Hydrogen in a spherical cavity: hypervirial bounds

In atomic units, H = −½∇² − 1/r acts in the 3D continuum region r < 5, with ψ = 0 at r = 5. Use moments of the density to locate E, the lowest level with ℓ = 1, and its force on the wall at r = R = 5, meaning −∂E/∂R at fixed potential. Levels are counted within that sector.

Bounds, including intermediate ones, are rounded outwards (lower ones down, upper ones up), and the e at which the search starts is rounded down. Gaps come from the printed numbers.

With r = 5x and e = 50E, u = r × (radial function) obeys −u″ + Qu = eu, where Q = 2/x² − 10/x. Let ∫u² dx = 1 and w = u′(1)². For g(0) = 0, the commutator with g∂ + ∂g gives ⟨Dg⟩ = g(1)w, where Dg = ½g‴ + 2(e − Q)g′ − Q′g. So
  g = x: w = 2e + 10⟨1/x⟩
  g = x²: w = 4e⟨x⟩ − 4⟨1/x⟩ + 30
  g = x³: w = 6e⟨x²⟩ − 5 + 50⟨x⟩
  g = x⁴: w = 8e⟨x³⟩ + 70⟨x²⟩
  g = x⁵: w = 10e⟨x⁴⟩ + 14⟨x²⟩ + 90⟨x³⟩
  g = x⁶: w = 12e⟨x⁵⟩ + 40⟨x³⟩ + 110⟨x⁴⟩
  g = x⁷: w = 14e⟨x⁶⟩ + 81⟨x⁴⟩ + 130⟨x⁵⟩
If Dg > 0 inside and g(1) ≤ 0, the two sides have opposite signs, so no level has that e. Dg is linear in e, so checking two energies excludes all between. The windows below are placed knowing the levels, from local-energy bounds.

Removing the wall at r = 5 lowers every level, to the Coulomb level n = 1 + 1 = 2, so E ≥ −1²/(2·2²) = −0.1250. The search therefore starts at e = −7.

g = x + 2x² − 24x³ + 45x⁴ − 33x⁵ + 9x⁶ has g(1) = 0 and
  x·Dg = e(2x + 8x² − 144x³ + 360x⁴ − 330x⁵ + 108x⁶) + 2 + 180x − 1200x² + 2688x³ − 2610x⁴ + 990x⁵.
At e = −7 that is 2 + 166x − 1256x² + 3696x³ − 5130x⁴ + 3300x⁵ − 756x⁶, which stays above 1.9 on 0 < x < 1, coming closest near x = 0.
At e = −4 that is 2 + 172x − 1232x² + 3264x³ − 4050x⁴ + 2310x⁵ − 432x⁶, which stays above 0.26 on 0 < x < 1, coming closest near x = 0.47.
This excludes −7 ≤ e ≤ −4.

g = x + x² + 26x³ − 136x⁴ + 226x⁵ − 161x⁶ + 43x⁷ has g(1) = 0 and
  x·Dg = e(2x + 4x² + 156x³ − 1088x⁴ + 2260x⁵ − 1932x⁶ + 602x⁷) + 6 − 100x + 1300x² − 6356x³ + 13900x⁴ − 14227x⁵ + 5590x⁶.
At e = −4 that is 6 − 108x + 1284x² − 6980x³ + 18252x⁴ − 23267x⁵ + 13318x⁶ − 2408x⁷, which stays above 0.84 on 0 < x < 1, coming closest near x = 0.35.
At e = −1.5 that is 6 − 103x + 1294x² − 6590x³ + 15532x⁴ − 17617x⁵ + 8488x⁶ − 903x⁷, which stays above 0.022 on 0 < x < 1, coming closest near x = 0.48.
This excludes −4 ≤ e ≤ −1.5.

g = x + 2x² − 147x³ + 644x⁴ − 1070x⁵ + 779x⁶ − 209x⁷ has g(1) = 0 and
  x·Dg = e(2x + 8x² − 882x³ + 5152x⁴ − 10700x⁵ + 9348x⁶ − 2926x⁷) + 2 + 795x − 7350x² + 30100x³ − 65140x⁴ + 68761x⁵ − 27170x⁶.
At e = 9 that is 2 + 813x − 7278x² + 22162x³ − 18772x⁴ − 27539x⁵ + 56962x⁶ − 26334x⁷, which stays above 0.54 on 0 < x < 1, coming closest near x = 0.65.
At e = 16 that is 2 + 827x − 7222x² + 15988x³ + 17292x⁴ − 102439x⁵ + 122398x⁶ − 46816x⁷, which stays above 0.91 on 0 < x < 1, coming closest near x = 0.27.
This excludes 9 ≤ e ≤ 16.

Local-energy bounds show that the lowest level is the only one between e = −1.5 and 9, with the next Δ ≈ 35.0 higher. For each degree of g, linear programs extend chains of excluded windows inwards from those two values until the steps become small, each aimed part of the way to the known level and checked exactly. On what is left, any g with g(1) = 1 puts w between the extremes of Dg.
degree | new windows | e ≥ | e ≤ | gap/Δ | w ≥ | w ≤ | seconds
4 | 0 | −2 | 9 | 0.31 | 18 | 41 | 0.06
6 | 0 | −2 | 9 | 0.31 | 18 | 41 | 0.09
8 | 14 | 0.19 | 0.65 | 0.013 | 21.83 | 22.77 | 0.4
10 | 20 | 0.365 | 0.410 | 0.0013 | 22.190 | 22.284 | 0.6
12 | 11 | 0.375 | 0.398 | 6.6e-4 | 22.211 | 22.257 | 0.6
14 | 12 | 0.3787 | 0.3830 | 1.2e-4 | 22.2188 | 22.2276 | 0.7
16 | 10 | 0.3794 | 0.3806 | 3.4e-5 | 22.2203 | 22.2226 | 0.8
The best of these give 0.007588 ≤ E ≤ 0.007612, and the force w/(2R³) = w/250 lies between 0.0888812 and 0.0888904.

The eigenfunction has e ≈ 0.38, ⟨1/x⟩ ≈ 2.146, ⟨x⟩ ≈ 0.5303 and ⟨x²⟩ ≈ 0.3090 (uncertified), so the first relation reads w ≈ 0.76 + 21.46 ≈ 22.2.